Binary alloy on the hcp lattice, with V₁, V₁′, V₂, V₃ and V₄

The infinite hcp lattice consists of the integer points (x, y, z) with x − y ≡ 0 mod 3 for even z and x − y ≡ 1 mod 3 for odd z, with metric R² = x² + xy + y² + 2z². Each site has an occupation n = 0 or 1, and H = Σ V nᵢnⱼ, counting each pair once, with couplings labelled by symmetry class. A solute atom has n = 1, and a host atom n = 0.

class | R² | example | pairs per site
1 | 3 | (0,0,0) to (1,1,0), Δz = 0 | 3
1′ | 3 | (0,0,0) to (1,0,1), Δz = ±1 | 3
2 | 6 | (0,0,0) to (0,2,1) | 3
3 | 8 | (0,0,0) to (0,0,2) | 1
4 | 9 | (0,0,0) to (2,1,1), Δz = ±1 | 6

Bound the least energy per site E₀ at each concentration θ from 0 to 1/2, for (V₁, V₁′, V₂, V₃, V₄) = (12, 12, 10, 11, 5), (8, 9, 7, −6, 4), (5, 1, −1, 1, 1) and (8, 5, 1, −2, 1).

With spatial averages θ = ⟨n⟩ and P = ⟨nᵢnⱼ⟩, the energy per site is E = 3V₁P₁ + 3V₁′P₁′ + 3V₂P₂ + V₃P₃ + 6V₄P₄. An inequality that holds in every state of a small cluster can be averaged over all the cluster's symmetry images. That makes it a linear constraint on these moments in any configuration, periodic or not. Below, a, b, c, … are the values on a cluster's sites, in order, and brackets give the classes of their pairs. Coexisting domains of two structures attain the chord between their points (θ, E). Kanamori's method proves a chord to be E₀ by writing E minus the chord as a sum of nonnegative terms.

For (12, 12, 10, 11, 5), E = 36P₁ + 36P₁′ + 30P₂ + 11P₃ + 30P₄. A search of periodic cells suggests these structures, with moments (θ, P₁, P₁′, P₂, P₃, P₄):
I: the pure host; (0, 0, 0, 0, 0, 0); E = 0
II: solute atoms only where 2x − z ≡ 0 mod 6 (6-site cell, space group R32); (1/6, 0, 0, 0, 0, 0); E = 0
III: solute atoms only where 2x + 2y + z ≡ 1 mod 4 (4-site cell, space group Imm2); (1/4, 1/12, 0, 0, 0, 0); E = 3
IV: solute atoms only where 2x − z ≡ 0, 2 mod 6 (6-site cell, space group R32); (1/3, 1/6, 0, 0, 1/6, 0); E = 47/6
V: solute atoms only where z ≡ 0 mod 2 (2-site cell, space group P-6m2); (1/2, 1/2, 0, 0, 1/2, 0); E = 47/2

Chord I–II is exact, as E = 36P₁ + 36P₁′ + 30P₂ + 11P₃ + 30P₄ ≥ 0.
On the 6-site cluster a (0,0,0), b (1,1,0), c (−1,2,0), d (1,0,1), e (2,1,1), f (0,2,1) [ab, ac, bc, de, df, ef in class 1; ad, bd, be, bf, cf in 1′; af, cd in 2; ae, ce in 4], the integer N = a+b+c+d+e+f has ⟨N⟩ = 6θ and ⟨N²⟩ = 6θ + 12P₁ + 10P₁′ + 4P₂ + 4P₄, so (N−1)(N−2) ≥ 0 gives L₁ = 1 − 6θ + 6P₁ + 5P₁′ + 2P₂ + 2P₄ ≥ 0.
Chord II–III is exact, as E − (36θ − 6) = 6L₁ + 6P₁′ + 18P₂ + 11P₃ + 18P₄ ≥ 0.
On the 5-site cluster a (0,0,0), b (1,0,1), c (2,1,1), d (0,2,1), e (0,0,2) [bc, bd, cd in 1; ab, be in 1′; ad, de in 2; ae in 3; ac, ce in 4], N = a+b+c+d+e has ⟨N⟩ = 5θ and ⟨N²⟩ = 5θ + 6P₁ + 4P₁′ + 4P₂ + 2P₃ + 4P₄, so (N−1)(N−2) ≥ 0 gives L₂ = 1 − 5θ + 3P₁ + 2P₁′ + 2P₂ + P₃ + 2P₄ ≥ 0.
Chord III–IV is exact, as E − (58θ − 23/2) = (1/2)L₁ + 11L₂ + (23/2)P₁′ + 7P₂ + 7P₄ ≥ 0.
On the tetrahedron a (0,0,0), b (2,1,1), c (0,2,1), d (0,0,2) [bc in 1; ac, cd in 2; ad in 3; ab, bd in 4], N = a+b+c+d has ⟨N⟩ = 4θ and ⟨N²⟩ = 4θ + 2P₁ + 4P₂ + 2P₃ + 4P₄, so (N−1)(N−2) ≥ 0 gives L₃ = 1 − 4θ + P₁ + 2P₂ + P₃ + 2P₄ ≥ 0.
On the tetrahedron a (0,0,0), b (−2,1,0), c (1,0,1), d (0,2,1) [ab, cd in 1; ac in 1′; ad in 2; bc, bd in 4], N = a+b+c+d has ⟨N⟩ = 4θ and ⟨N²⟩ = 4θ + 4P₁ + 2P₁′ + 2P₂ + 4P₄, so (N−1)(N−2) ≥ 0 gives L₄ = 1 − 4θ + 2P₁ + P₁′ + P₂ + 2P₄ ≥ 0.
On the rhombus a (0,0,0), b (1,1,0), c (0,−1,1), d (1,0,1) [ab, cd in 1; ac, ad, bd in 1′; bc in 4], N = a+b+c+d has ⟨N⟩ = 4θ and ⟨N²⟩ = 4θ + 4P₁ + 6P₁′ + 2P₄, so (N−1)(N−2) ≥ 0 gives L₅ = 1 − 4θ + 2P₁ + 3P₁′ + P₄ ≥ 0.
On the tetrahedron a (0,0,0), b (1,1,0), c (1,0,1), d (0,2,1) [ab, cd in 1; ac, bc, bd in 1′; ad in 2], N = a+b+c+d has ⟨N⟩ = 4θ and ⟨N²⟩ = 4θ + 4P₁ + 6P₁′ + 2P₂, so (N−1)(N−2) ≥ 0 gives L₆ = 1 − 4θ + 2P₁ + 3P₁′ + P₂ ≥ 0.
Chord IV–V is exact, as E − (94θ − 47/2) = 11L₃ + (3/4)L₄ + (9/2)L₅ + (29/4)L₆ + 2P₄ ≥ 0.

The formation energies E − 143θ are −143/6 (II), −131/4 (III), −239/6 (IV) and −48 (V). A linear program at fixed θ also bounds E₀, starting from the range that the one-site moment leaves each term alone (Fréchet's inequalities). The table gives its bound at the θ of II, III, IV and V as larger clusters are admitted, and the worst gap there, relative to the 49/4 by which V beats a random arrangement with the same θ, which has E = 143/4.

θ | 1/6 | 1/4 | 1/3 | 1/2 | gap
each term alone (Fréchet) | 0 | 0 | 0 | 0 | 192%
plus L on ≤ 4 sites | 0 | 0 | 47/6 | 47/2 | 24%
plus L on ≤ 5 sites | 0 | 11/4 | 47/6 | 47/2 | 2.0%
plus L on ≤ 6 sites | 0 | 3 | 47/6 | 47/2 | 0

For (8, 9, 7, −6, 4), E = 24P₁ + 27P₁′ + 21P₂ − 6P₃ + 24P₄. The candidates are:
I: θ = 0, E = 0
VI: solute atoms only where 2x + 3z ≡ 0 mod 6 (6-site cell, space group P-62m); (1/6, 0, 0, 0, 1/6, 0); E = −1
VII: solute atoms only where 2x + 3z ≡ 1, 3 mod 6 (6-site cell, space group P-62m); (1/3, 1/6, 0, 0, 1/3, 0); E = 2
V: θ = 1/2, E = 9

On (0,0,0), (0,0,2) [in class 3], L₇ = ⟨b(1−a)⟩ = θ − P₃ ≥ 0.
Chord I–VI is exact, as E + 6θ = 6L₇ + 24P₁ + 27P₁′ + 21P₂ + 24P₄ ≥ 0.
Chord VI–VII is exact, as E − (18θ − 4) = 4L₁ + 6L₇ + 7P₁′ + 13P₂ + 16P₄ ≥ 0.
Chord VII–V is exact, as E − (42θ − 12) = 12L₄ + 6L₇ + 15P₁′ + 9P₂ ≥ 0.
The formation energies E − 90θ are −16 (VI), −28 (VII) and −36 (V).

For (5, 1, −1, 1, 1), E = 15P₁ + 3P₁′ − 3P₂ + P₃ + 6P₄. The candidates are:
I: θ = 0, E = 0
VIII: solute atoms only at (0,0,0), (0,2,1), with periods (0,0,2), (2,2,0), (−2,4,0) (8-site cell, D0₁₉ order); (1/4, 0, 0, 1/4, 1/4, 0); E = −1/2
IX: solute atoms only where x + y ≡ 0 mod 2 (4-site cell, B19 order); (1/2, 1/6, 1/6, 1/2, 1/2, 1/6); E = 3

On (0,0,0), (0,2,1), (0,0,2) [ab, bc in 2; ac in 3], (a−b+c)(a−b+c−1) ≥ 0 gives L₈ = θ − 2P₂ + P₃ ≥ 0.
Chord I–VIII is exact, as E + 2θ = (1/2)L₇ + (3/2)L₈ + 15P₁ + 3P₁′ + 6P₄ ≥ 0.
On the tetrahedron a (0,0,0), b (1,1,0), c (−1,2,0), d (0,−1,1) [ab, ac, bc in 1; ad in 1′; bd, cd in 4], N = a+b+c+d has ⟨N⟩ = 4θ and ⟨N²⟩ = 4θ + 6P₁ + 2P₁′ + 4P₄, so (N−1)(N−2) ≥ 0 gives L₉ = 1 − 4θ + 3P₁ + P₁′ + 2P₄ ≥ 0.
On a (1,0,−1), b (1,−2,0), c (2,−1,0), d (0,0,0), e (3,0,0), f (1,1,0), g (−1,2,0), k (1,0,1), add these lines, whose means follow the arrows:
  a + k − 2(c + d + f) → −4θ
  2(cd + cf + df) + bc + bd + ce + dg + ef + fg → 12P₁
  −(ab + ae + ag + bk + ek + gk) → −6P₂
  2ak → 2P₃
Over 2⁸ states the least sum is −2, so L₁₀ = 1 − 2θ + 6P₁ − 3P₂ + P₃ ≥ 0.
Chord VIII–IX is exact, as E − (14θ − 4) = 3L₉ + L₁₀ ≥ 0.
The formation energies E − 22θ are −6 (VIII) and −8 (IX). At θ = 1/2 the linear program's bound, with Fréchet's inequalities always kept, drops from 3 to 41/20 without L₉ and 2 without L₁₀. No other single L matters there.

For (8, 5, 1, −2, 1), E = 24P₁ + 15P₁′ + 3P₂ − 2P₃ + 6P₄. The candidates are:
I: θ = 0, E = 0
VI: θ = 1/6, E = −1/3
VIII: θ = 1/4, E = 1/4
X: solute atoms only where x ≡ 0 mod 3 (6-site cell, space group Cmcm); (1/3, 0, 1/9, 1/9, 1/3, 1/9); E = 2
IX: θ = 1/2, E = 8

Chord I–VI is exact, as E + 2θ = 2L₇ + 24P₁ + 15P₁′ + 3P₂ + 6P₄ ≥ 0.
Chord VI–VIII is exact, as E − (7θ − 3/2) = (3/2)L₁ + 2L₇ + 15P₁ + (15/2)P₁′ + 3P₄ ≥ 0.
On the regular tetrahedron a (2,−1,0), b (0,0,0), c (1,1,0), d (1,0,1) [ab, ac, bc in 1; ad, bd, cd in 1′], N = a+b+c+d has ⟨N⟩ = 4θ and ⟨N²⟩ = 4θ + 6P₁ + 6P₁′, so (N−1)(N−2) ≥ 0 gives L₁₁ = 1 − 4θ + 3P₁ + 3P₁′ ≥ 0.
Chord VIII–X is exact, as E − (21θ − 5) = (3/2)L₁ + 2L₇ + (3/2)L₉ + 2L₁₁ + (9/2)P₁ ≥ 0.
On (0,0,0), (1,1,0), (−1,2,0) [all pairs in class 1], (a+b+c−1)(a+b+c−2) ≥ 0 gives L₁₂ = 1 − 3θ + 3P₁ ≥ 0.
On a (2,−1,0), b (0,0,0), c (−2,1,0), d (1,1,0), e (−1,2,0), f (0,3,0), g (1,0,1), k (−1,1,1), l (0,2,1), add:
  −2(a + c + f) − 3(b + d + e) − 4(g + k + l) → −27θ
  2(gk + gl + kl) + ab + ad + bc + bd + be + ce + de + df + ef → 15P₁
  ag + bg + bk + ck + dg + dl + ek + el + fl → 9P₁′
  bl + dk + eg → 3P₂
  ak + al + cg + cl + fg + fk → 6P₄
Over 2⁹ states the least sum is −7, so L₁₃ = 7 − 27θ + 15P₁ + 9P₁′ + 3P₂ + 6P₄ ≥ 0.
Chord X–IX is exact, as E − (36θ − 10) = 2L₇ + 2L₁₁ + L₁₂ + L₁₃ ≥ 0.
The formation energies E − 46θ are −8 (VI), −45/4 (VIII), −40/3 (X) and −15 (IX). At θ = 1/2 the linear program's bound drops from 8 to 23/3 without L₁₁, 15/2 without L₁₂ and 7 without L₁₃. No other single L matters there.

The searches whose results were kept took 0.3 s, with candidate clusters and inequalities already listed.